Testing second-order perturbation theory for a quadratic-plus-quartic potential on the half-line

A particle on the half-line x > 0, with ψ(0) = 0, has H = −d²/dx² + V with V = x⁴ + 29x²/3 (ħ²/2m = 1). E₀ is its lowest energy. Let C be the energy through second order in P = x⁴ + 2x²/3. First order is too high and the second-order term is negative, which suggests E₀ ≥ C. Prove or refute this.

Bounds are rounded outwards (lower ones down, upper ones up), and in the proof C is rounded towards E₀. Gaps and percentages come from the rounded numbers as printed.

Writing ψ = xf(x) makes f a radial function in 3 dimensions, with ∇²f = f″ + 2f′/x and weight x².

Without P the state is φ = e^(−3x²/2), at energy 9. Averaging over the normalized φ², ⟨xⁿ⁺²⟩/⟨xⁿ⟩ = (n + 3)/6, so ⟨x²⟩ = 1/2, ⟨x⁴⟩ = 5/12, ⟨x⁶⟩ = 35/72 and ⟨x⁸⟩ = 35/48. Then the first order is ⟨x⁴ + 2x²/3⟩ = 5/12 + 1/3 = 3/4. The correction gφ solves −∇²g + 6xg′ = −x⁴ − 2x²/3 + 3/4, and matching powers gives g = −x⁴/24 − x²/8. The second order is
  ⟨g(P − 3/4)⟩ = ⟨−x⁸/24 − 11x⁶/72 − 5x⁴/96 + 3x²/32⟩ = −35/1152 − 385/5184 − 25/1152 + 3/64 = −103/1296
so C = 9 + 3/4 − 103/1296 = 12533/1296 < 9.6706.

Let E₁ be the next level. The harmonic potential V₀ = 49x²/4 has levels eₙ = (7/2)(4n + 3). Since
  V − V₀ + 16/9 = x⁴ − 31x²/12 + 16/9 = (x² − 4/3)² + x²/12 ≥ 0
min–max gives E₁ ≥ 49/2 − 16/9 = 409/18 > 22. If E₁ ≥ ρ, then (H − E₀)(H − ρ) ≥ 0, so a state of mean energy η < ρ and variance σ² gives Temple's bounds η − σ²/(ρ − η) ≤ E₀ ≤ η.

For f = φ = e^(−5x²/3), (H − 10)f = (x⁴ − 13x²/9)φ. Averaging over the normalized φ², ⟨xⁿ⁺²⟩/⟨xⁿ⟩ = 3(n + 3)/20, so ⟨x²⟩ = 9/20, ⟨x⁴⟩ = 27/80, ⟨x⁶⟩ = 567/1600 and ⟨x⁸⟩ = 15309/32000. Then
  (f, (H − 10)f) = ⟨x⁴ − 13x²/9⟩ = 27/80 − 13/20 = −5/16
  ‖(H − 10)f‖² = ⟨x⁸ − 26x⁶/9 + 169x⁴/81⟩ = 15309/32000 − 819/800 + 169/240 = 15247/96000
so η = 10 − 5/16 = 155/16 and σ² = 15247/96000 − (5/16)² = 367/6000. Thus E₀ ≥ 155/16 − (367/6000)/(22 − 155/16) > 9.6825. That exceeds C, so the claim is true here.

So 9.6825 ≤ E₀ ≤ 9.6875, a gap of 0.052% of the zero-point energy. Numerically (uncertified) E₀ ≈ 9.68536. On the same scale the lower bound misses it by 0.030%, and the upper by 0.022%. C ≈ 9.67052 lies below the numerical E₀ by 0.15% of that scale.